An expectation value from energy bounds for a sum of exponentials

(a) A particle in three dimensions has H = −∇² + V with V = −12e^(−r) − 2e^(−2r) (ħ²/2m = 1). E₀ is its lowest energy. Enclose ⟨1 − e^(−r)⟩₀, the average in the eigenstate of energy E₀.
(b) As in (a), with V = −20e^(−r) − 2e^(−2r).

Bounds are rounded outwards (lower ones down, upper ones up). Gaps and percentages come from the rounded numbers as printed.

(a) The ground state has no node, so work among s states. On u = rψ, with u(0) = 0, H acts as −u″ + Vu. Put z = 1 − e^(−r) ∈ (0, 1), so that z′ = 1 − z and V = −14 + 16z − 2z².

If H + λO ≥ e, then E₀ + λ⟨O⟩₀ ≥ e. With an upper bound on E₀, each sign of λ bounds ⟨O⟩₀ from one side. Here O = z. Take u = (1 + 11z/3)φ with φ = z e^(−5r/3), so that u′/φ = 1/z + 14/3 − 121z/9. Averaging over the normalized φ², ⟨zⁿ⁺¹⟩/⟨zⁿ⟩ = 3(n + 3)/(3n + 19), so ⟨1/z²⟩ = 104/9, ⟨1/z⟩ = 8/3, ⟨z⟩ = 9/19, ⟨z²⟩ = 54/209, ⟨z³⟩ = 162/1045 and ⟨z⁴⟩ = 729/7315. Then
  norm = ⟨1 + 22z/3 + 121z²/9⟩ = 1 + 66/19 + 66/19 = 151/19
  kinetic = ⟨1/z² + 28/(3z) − 46/9 − 3388z/27 + 14641z²/81⟩ = 104/9 + 224/9 − 46/9 − 3388/57 + 2662/57 = 1060/57
  potential = ⟨−14 − 260z/3 − 656z²/9 + 1804z³/9 − 242z⁴/9⟩ = −14 − 780/19 − 3936/209 + 2952/95 − 1782/665 = −332768/7315
and E₀ ≤ (1060/57 − 332768/7315)/(151/19) < −3.384. That decimal is used below.

For real W(r), integrating ‖u′ + Wu‖² by parts gives H = A†A + U, with A = d/dr + W and U = V + W′ − W² (it is enough to treat u that vanish near r = 0). As A†A ≥ 0, H ≥ inf U, and a number lies under U if the difference can be written with no negative term.

With λ = 3, V becomes −14 + 19z − 2z². For W = −9/(10z) + 74z/15 − 2z²,
  W′ = 9/(10z²) − 9/(10z) + 74/15 − 134z/15 + 4z² and W² = 81/(100z²) − 222/25 + 18z/5 + 5476z²/225 − 296z³/15 + 4z⁴
  U = 9/(100z²) − 9/(10z) − 14/75 + 97z/15 − 5026z²/225 + 296z³/15 − 4z⁴
  z²(U + 23/12) = 9/100 − 9z/10 + 173z²/100 + 97z³/15 − 5026z⁴/225 + 296z⁵/15 − 4z⁶ = (z − 1/5)²[z(z − 2/3)²(64/5 − 4z) + (98/25)(z − 317/420)² + 113/45000] + 9/15625 + 19z/5625 ≥ 0
so H + 3O ≥ −23/12 > −1.917. Hence ⟨O⟩₀ ≥ (−23/12 + 3.384)/3 = 2201/4500 > 0.489.

With λ = −3, V becomes −14 + 13z − 2z². For W = −7/(8z) + 15z/4 − 3z²/2,
  W′ = 7/(8z²) − 7/(8z) + 15/4 − 27z/4 + 3z² and W² = 49/(64z²) − 105/16 + 21z/8 + 225z²/16 − 45z³/4 + 9z⁴/4
  U = 7/(64z²) − 7/(8z) − 59/16 + 29z/8 − 209z²/16 + 45z³/4 − 9z⁴/4
  z²(U + 211/40) = 7/64 − 7z/8 + 127z²/80 + 29z³/8 − 209z⁴/16 + 45z⁵/4 − 9z⁶/4 = (z − 1/4)²[z(z − 2/3)²(57/8 − 9z/4) + (169/64)(z − 394/507)² + 9511/979524] + (4563/824320)(z − 50/39)² ≥ 0
so H − 3O ≥ −211/40 = −5.275. Hence ⟨O⟩₀ ≤ (−211/40 + 3.384)/(−3) = 1891/3000 < 0.631.

So 0.489 ≤ ⟨1 − e^(−r)⟩₀ ≤ 0.631, a gap of 83% of the observable's standard deviation (0.172). Numerically (uncertified) ⟨1 − e^(−r)⟩₀ ≈ 0.5671. On the same scale the lower bound misses it by 45%, and the upper by 37%.

(b) Put z = 1 − e^(−r) ∈ (0, 1), so that z′ = 1 − z and V = −22 + 24z − 2z².

Take u = (1 + 9z/2)φ with φ = z e^(−9r/4), so that u′/φ = 1/z + 23/4 − 153z/8. Averaging over the normalized φ², ⟨zⁿ⁺¹⟩/⟨zⁿ⟩ = 2(n + 3)/(2n + 15), so ⟨1/z²⟩ = 143/8, ⟨1/z⟩ = 13/4, ⟨z⟩ = 2/5, ⟨z²⟩ = 16/85, ⟨z³⟩ = 32/323 and ⟨z⁴⟩ = 128/2261. Then
  norm = ⟨1 + 9z + 81z²/4⟩ = 1 + 18/5 + 324/85 = 143/17
  kinetic = ⟨1/z² + 23/(2z) − 83/16 − 3519z/16 + 23409z²/64⟩ = 143/8 + 299/8 − 83/16 − 3519/40 + 1377/20 = 495/16
  potential = ⟨−22 − 174z − 463z²/2 + 468z³ − 81z⁴/2⟩ = −22 − 348/5 − 3704/85 + 14976/323 − 5184/2261 = −205986/2261
and E₀ ≤ (495/16 − 205986/2261)/(143/17) < −7.152. That decimal is used below.

With λ = 3, V becomes −22 + 27z − 2z². For W = −11/(12z) + 77z/12 − 3z²,
  W′ = 11/(12z²) − 11/(12z) + 77/12 − 149z/12 + 6z² and W² = 121/(144z²) − 847/72 + 11z/2 + 5929z²/144 − 77z³/2 + 9z⁴
  U = 11/(144z²) − 11/(12z) − 275/72 + 109z/12 − 5353z²/144 + 77z³/2 − 9z⁴
  z²(U + 95/16) = 11/144 − 11z/12 + 305z²/144 + 109z³/12 − 5353z⁴/144 + 77z⁵/2 − 9z⁶ = (z − 1/6)²[(z − 7/12)²[z(25 − 9z) + 185/36] + 2(z − 25/36)² + 17/1296] + (41/62208 − z/1944) ≥ 0
so H + 3O ≥ −95/16 > −5.938. Hence ⟨O⟩₀ ≥ (−95/16 + 7.152)/3 = 2429/6000 > 0.404.

With λ = −3, V becomes −22 + 21z − 2z². For W = −9/(10z) + 53z/10 − 9z²/4,
  W′ = 9/(10z²) − 9/(10z) + 53/10 − 49z/5 + 9z²/2 and W² = 81/(100z²) − 477/50 + 81z/20 + 2809z²/100 − 477z³/20 + 81z⁴/16
  U = 9/(100z²) − 9/(10z) − 179/25 + 143z/20 − 2559z²/100 + 477z³/20 − 81z⁴/16
  z²(U + 443/50) = 9/100 − 9z/10 + 17z²/10 + 143z³/20 − 2559z⁴/100 + 477z⁵/20 − 81z⁶/16 = (z − 1/5)²[(z − 2/3)²[z(603/40 − 81z/16) + 677/400] + 4(z − 1811/3000)² + 253/125000] + 381/250000 + z/5000 ≥ 0
so H − 3O ≥ −443/50 = −8.86. Hence ⟨O⟩₀ ≤ (−443/50 + 7.152)/(−3) = 427/750 < 0.570.

So 0.404 ≤ ⟨1 − e^(−r)⟩₀ ≤ 0.570, a gap of 102% of the observable's standard deviation (0.162). Numerically (uncertified) ⟨1 − e^(−r)⟩₀ ≈ 0.4950. On the same scale the lower bound misses it by 56%, and the upper by 46%.